Temple and Lehmann bounds for a two-Yukawa nucleon–nucleon potential in the s wave

In the continuum in three dimensions, H = −41.5∇² + V(r), in MeV and fm, with V(r) = (1400e^(−3r) − 750e^(−1.5r))/r. Bound the lowest level E with ℓ = 0, using N-term polynomials in r times r e^(−0.5r) or in r² times r e^(−0.2r²) as reduced radial functions. Errors are relative to the binding energy.

Bounds are rounded outwards (lower ones down, upper ones up). Errors and the gap come from the printed numbers.

Temple's bound, E ≥ ⟨H⟩ − σ²/(ρ − ⟨H⟩) with σ² = ⟨H²⟩ − ⟨H⟩², follows from (H − E)(H − ρ) ≥ 0. It needs a ρ above ⟨H⟩ and no higher than the rest of this sector's spectrum. Bargmann's limit on the number of levels, ∫ r max(−V, 0) dr/41.5 ≈ 3.227, doesn't exclude a second one, but a validated node count does, so ρ = 0. For reference, node counting gives −15.04 < E < −15.03. The tables give the N-term Ritz upper bound, that state's variance and Temple bound, and Lehmann's lower bound. Brackets give errors from the middle of the node count's interval.

For u = r e^(−0.5r), Hu/u = 41.5/r − 10.375 − 750e^(−1.5r)/r + 1400e^(−3r)/r. ⟨1/r⟩ = 1/2 = 0.5, ⟨e^(−1.5r)/r⟩ = 2/25 = 0.08 and ⟨e^(−3r)/r⟩ = 1/32 = 0.03125, so ⟨H⟩ ≈ −5.87500. The square is 1722.25/r² − 861.125/r + 107.640625 − 62250e^(−1.5r)/r² + 15562.5e^(−1.5r)/r + 678700e^(−3r)/r² − 29050e^(−3r)/r − 2100000e^(−4.5r)/r² + 1960000e^(−6r)/r², so ⟨H²⟩ ≈ 861 − 431 + 108 − 12450 + 1245 + 84838 − 908 − 190909 + 140000 ≈ 22354 and σ² ≈ 22320. Temple subtracts 22320/5.875 ≈ 3799.
With u normalized and ru added, the matrices of 1, H and H² are S ≈ [[1, 3], [3, 12]], H ≈ [[−5.875, −15.75], [−15.75, 0.30625]] and G ≈ [[22353.8, −1226.85], [−1226.85, 2388.47]]. From the unrounded entries, Ritz's equation is λ² − 8.10208λ − 83.2872 ≈ 0. Lehmann's bound, the best Temple bound in the span, is the root below ρ of det(G − ρH − λ(H − ρS)), here λ² − 183.431λ − 207659 ≈ 0.
N | Ritz | its σ² | its Temple bound | Lehmann
1 | −5.87 (61%) | 22300 | −3805 (25200%) | −3805 (25200%)
2 | −5.933 (61%) | 26730 | −4512 (29900%) | −374 (2390%)
3 | −6.58 (56%) | 20150 | −3069 (20300%) | −221 (1370%)
4 | −8.1767 (46%) | 13399.99 | −1647 (10900%) | −80.5 (435%)
6 | −11.73 (22%) | 4020 | −355 (2260%) | −46.7 (211%)
8 | −13.94 (7.3%) | 627 | −59.0 (292%) | −40.6 (170%)
At N = 8 (70 ms), the Ritz state's innermost 1% of probability carries 63% of σ², and its outermost 1% carries 1%.

For u = r e^(−0.2r²), Hu/u = 49.8 − 6.64r² − 750e^(−1.5r)/r + 1400e^(−3r)/r. ⟨r²⟩ = 15/4 = 3.75, ⟨e^(−1.5r)/r⟩ ≈ 0.141143075 and ⟨e^(−3r)/r⟩ ≈ 0.0513319821, so ⟨H⟩ ≈ −9.09253. The square is 2480.04 − 661.344r² + 44.0896r⁴ − 74700e^(−1.5r)/r + 9960r e^(−1.5r) + 562500e^(−3r)/r² + 139440e^(−3r)/r − 18592r e^(−3r) − 2100000e^(−4.5r)/r² + 1960000e^(−6r)/r², so ⟨H²⟩ ≈ 2480.0 − 2480.0 + 1033.4 − 10543.4 + 1329.0 + 99347.6 + 7157.7 − 414.4 − 256955.7 + 182605.6 ≈ 23560 and σ² ≈ 23480. Temple subtracts 23480/9.093 ≈ 2582.
Adding r²u gives S ≈ [[1, 3.75], [3.75, 23.4375]], H ≈ [[−9.09253, −37.7435], [−37.7435, 231.042]] and G ≈ [[23559.8, 1987.42], [1987.42, 29586]]. From the unrounded entries, Ritz's equation is λ² − 32.1080λ − 376.036 ≈ 0. Lehmann's is λ² + 1510.31λ − 196603 ≈ 0.
N | Ritz | its σ² | its Temple bound | Lehmann
1 | −9.092 (40%) | 23480 | −2592 (17100%) | −2592 (17100%)
2 | −9.1 (39%) | 22100 | −2438 (16100%) | −1631 (10700%)
3 | −10.01 (33%) | 25150 | −2523 (16700%) | −1573 (10400%)
4 | −10.322 (31%) | 22030 | −2145 (14200%) | −832 (5430%)
6 | −10.754 (28%) | 19440 | −1819 (12000%) | −481 (3100%)
8 | −11.31 (25%) | 17070 | −1521 (10000%) | −330 (2090%)
At N = 8 (2.0 s), the Ritz state's innermost 1% of probability carries 95% of σ², and its outermost 1% carries under 1%.

With ρ = 0, the tables give at best −40.6 ≤ E ≤ −13.94, a gap of 177%.